Handy–Bessis bounds for the potential 0.5x³ − 3x² + 2x on x > 0

A particle is held in x > 0 by a hard wall, where ψ = 0. It has H = ½p² + V, with V = 0.5x³ − 3x² + 2x and ħ = m = 1. V has a local minimum of −8.35 at x ≈ 3.63; a local maximum of 0.355 at x ≈ 0.367. Bound the lowest level, E₀.

Bounds, including derived ones, are rounded outwards (lower ones down, upper ones up). Unless stated otherwise, widths come from the printed numbers.

The lowest state has no node, so μₜ = ∫xᵗψ dx are the moments of a positive measure. For a test function h, (H − E)h = R with
  R = −0.5h″ + (0.5x³ − 3x² + 2x − E)h.
At E = E₀, ∫Rψ dx = −σh(0), where σ = 0.5|ψ′| at x = 0. Taking h = xᵗ gives
  0.5μₜ₊₃ − 3μₜ₊₂ + 2μₜ₊₁ − Eμₜ − 0.5t(t − 1)μₜ₋₂ + σδₜ₀ = 0
With μ₀ = 1, in terms of E, μ₁, μ₂ and μ₃,
  σ = E − 2μ₁ + 3μ₂ − 0.5μ₃
  μ₄ = 2Eμ₁ − 4μ₂ + 6μ₃
  μ₅ = 2 + 12Eμ₁ − 24μ₂ + 2Eμ₂ + 32μ₃
  μ₆ = 12 + 6μ₁ + 64Eμ₁ − 128μ₂ + 12Eμ₂ + 168μ₃ + 2Eμ₃

Their Hankel matrix must be positive, also when weighted by x. For instance,
  μ₂μ₄ − μ₃² = 2Eμ₁μ₂ − 4μ₂² + 6μ₂μ₃ − μ₃² ≥ 0
  μ₃μ₅ − μ₄² = 2μ₃ − 4E²μ₁² + 16Eμ₁μ₂ − 12Eμ₁μ₃ − 16μ₂² + 24μ₂μ₃ + 2Eμ₂μ₃ − 4μ₃² ≥ 0
Where that fails, some h has R > 0 and is not negative at a wall, which the integral above forbids at E₀. At E = −7.8,
  h = x⁵ − 120x³ + 760x² − 1670x + 1270
  h″ = 20x³ − 720x + 1520
  R = 0.5x⁸ − 3x⁷ − 58x⁶ + 747.8x⁵ − 3355x⁴ + 6219x³ − 1222x² − 10126x + 9146
R is positive for x > 0, with minimum 5.4 at x ≈ 3.68. As h > 0 too, the local energy E + R/h exceeds E, and E₀ > −7.8 (Barta).
At E = −6.8,
  h = x⁷ − 20x⁶ + 157x⁵ − 600x⁴ + 1077x³ − 460x² − 1107x + 1183
  h″ = 42x⁵ − 600x⁴ + 3140x³ − 7200x² + 6462x − 920
  R = 0.5x¹⁰ − 13x⁹ + 140.5x⁸ − 804.2x⁷ + 2516.5x⁶ − 3614.4x⁵ − 799.5x⁴ + 8746.1x³ − 5291x² − 8392.6x + 8504.4
R is positive for x > 0, with minimum 1.6 at x ≈ 2.88. Here h(0) = 1183, and h changes sign at x ≈ 2.33 and 4.62. Kept only where h < 0, so that hR < 0, the test function is a trial state of energy below E, so E₀ < −6.8.
The table has the best bounds found as more moments are used, each with an exactly checked h. Diagonalization guides the search for E. The interval's width is relative to the first excitation energy, E₁ − E₀ ≈ 2.13.

moments up to | matrix size | E₀ | width | seconds
x⁴ | 3 | ≥ −8.4 | — | 0.03
x⁶ | 4 | ≥ −8.3 | — | 0.04
x⁸ | 5 | [−7.65, −2.6] | 2.4 | 0.07
x¹⁰ | 6 | [−7.62, −6.95] | 0.31 | 0.06
x¹² | 7 | [−7.35, −6.98] | 0.17 | 0.07
x¹⁴ | 8 | [−7.35, −7.226] | 0.058 | 0.08
x¹⁶ | 9 | [−7.277, −7.226] | 0.024 | 0.09
x²⁰ | 11 | [−7.2652, −7.2588] | 0.0030 | 0.1
x²⁴ | 13 | [−7.26335, −7.26267] | 3.2×10⁻⁴ | 0.2
x²⁸ | 15 | [−7.263113, −7.263047] | 3.1×10⁻⁵ | 0.3
x³² | 17 | [−7.2630884, −7.2630826] | 2.7×10⁻⁶ | 0.5
x⁴⁰ | 21 | [−7.26308596, −7.26308591] | 2.3×10⁻⁸ | 0.8

With moments up to x¹⁴: leaving out the matrix weighted by x changes the unrounded width by less than 3%. Any positive factor may multiply both the measure and the test function, which changes the recursion. With moments up to x¹⁴, and factors scaled to the diagonalized state's size:

factor | E₀ | width
exp(−0.2x) | [−7.34, −7.213] | 0.060
exp(−0.4x) | [−7.33, −7.18] | 0.070
exp(−x) | [−7.32, −7.14] | 0.085
exp(−0.02x²) | [−7.34, −7.224] | 0.054
exp(−0.06x²) | [−7.306, −7.20] | 0.050
exp(−0.15x²) | [−7.289, −7.222] | 0.031

With the factor exp(−0.15x²),
  R = −0.5h″ + 0.3xh′ + (0.5x³ − 3.045x² + 2x + 0.15 − E)h
  0.5μₜ₊₃ − 3.045μₜ₊₂ + 2μₜ₊₁ + [0.15(2t + 1) − E]μₜ − 0.5t(t − 1)μₜ₋₂ + σδₜ₀ = 0
At E = −7.44,
  h = x⁷ − 15x⁶ + 76x⁵ − 100x⁴ − 400x³ + 1683x² − 2383x + 1252
  h′ = 7x⁶ − 90x⁵ + 380x⁴ − 400x³ − 1200x² + 3366x − 2383
  h″ = 42x⁵ − 450x⁴ + 1520x³ − 1200x² − 2400x + 3366
  R = 0.5x¹⁰ − 10.545x⁹ + 85.675x⁸ − 301.73x⁷ + 115.65x⁶ + 2529.34x⁵ − 7770.235x⁴ + 7092.235x³ + 5805.43x² − 15097.87x + 7819.68
R is positive for x > 0, with minimum 0.31 at x ≈ 3.72. Also h > 0, so E₀ > −7.44.

moments up to | E₀ with this factor | width | seconds
x⁴ | ≥ −8.6 | — | 0.03
x⁶ | [−8.0, −1.5] | 3.1 | 0.06
x⁸ | [−7.9, −6.5] | 0.66 | 0.06
x¹⁰ | [−7.39, −6.6] | 0.37 | 0.06
x¹² | [−7.39, −7.20] | 0.089 | 0.07
x¹⁴ | [−7.289, −7.222] | 0.031 | 0.09
x¹⁶ | [−7.275, −7.251] | 0.011 | 0.1
x²⁰ | [−7.2638, −7.2614] | 0.0011 | 0.2
x²⁴ | [−7.263128, −7.26293] | 9.3×10⁻⁵ | 0.2
x²⁸ | [−7.2630893, −7.263075] | 6.7×10⁻⁶ | 0.3
x³² | [−7.26308624, −7.2630854] | 3.9×10⁻⁷ | 0.5
x⁴⁰ | [−7.26308595, −7.26308593] | 9.4×10⁻⁹ | 0.9

Let E* be the lowest level for V = 0.5x³ − 3x² + x. With test functions exp(−0.15x²) h,
  R = −0.5h″ + 0.3xh′ + (0.5x³ − 3.045x² + x + 0.15 − E)h
  0.5μₜ₊₃ − 3.045μₜ₊₂ + μₜ₊₁ + [0.15(2t + 1) − E]μₜ − 0.5t(t − 1)μₜ₋₂ + σδₜ₀ = 0
  σ = −0.15 + E − μ₁ + 3.045μ₂ − 0.5μ₃
  μ₄ = −0.9μ₁ + 2Eμ₁ − 2μ₂ + 6.09μ₃
  μ₅ = (20000 − 54810μ₁ + 121800Eμ₁ − 136800μ₂ + 20000Eμ₂ + 350881μ₃)/10000
At E = −11.6,
  h = x⁵ − 40x⁴ + 500x³ − 1400x² + 100x + 2450
  h′ = 5x⁴ − 160x³ + 1500x² − 2800x + 100
  h″ = 20x³ − 480x² + 3000x − 2800
  R = 0.5x⁸ − 23.045x⁷ + 372.8x⁶ − 2249.25x⁵ + 4295x⁴ + 5835.5x³ − 24410.25x² + 2155x + 30187.5
R is positive for x > 0, with minimum 1.4 at x ≈ 3.84. Also h > 0, so E* > −11.6.
At E = −9.8,
  h = x⁵ − 80x³ + 410x² − 770x + 516
  h′ = 5x⁴ − 240x² + 820x − 770
  h″ = 20x³ − 480x + 820
  R = 0.5x⁸ − 3.045x⁷ − 39x⁶ + 460.05x⁵ − 1713.45x⁴ + 2134.65x³ + 1984.28x² − 7136.5x + 4724.2
R is positive for x > 0, with minimum 0.94 at x ≈ 2.94. Here h(0) = 516, and h changes sign at x ≈ 2.54 and 4.90, so E* < −9.8.
Moments up to x⁴⁰ put E* in [−10.92755895, −10.92755893], and E* − E₀ in [−3.66447302, −3.66447298].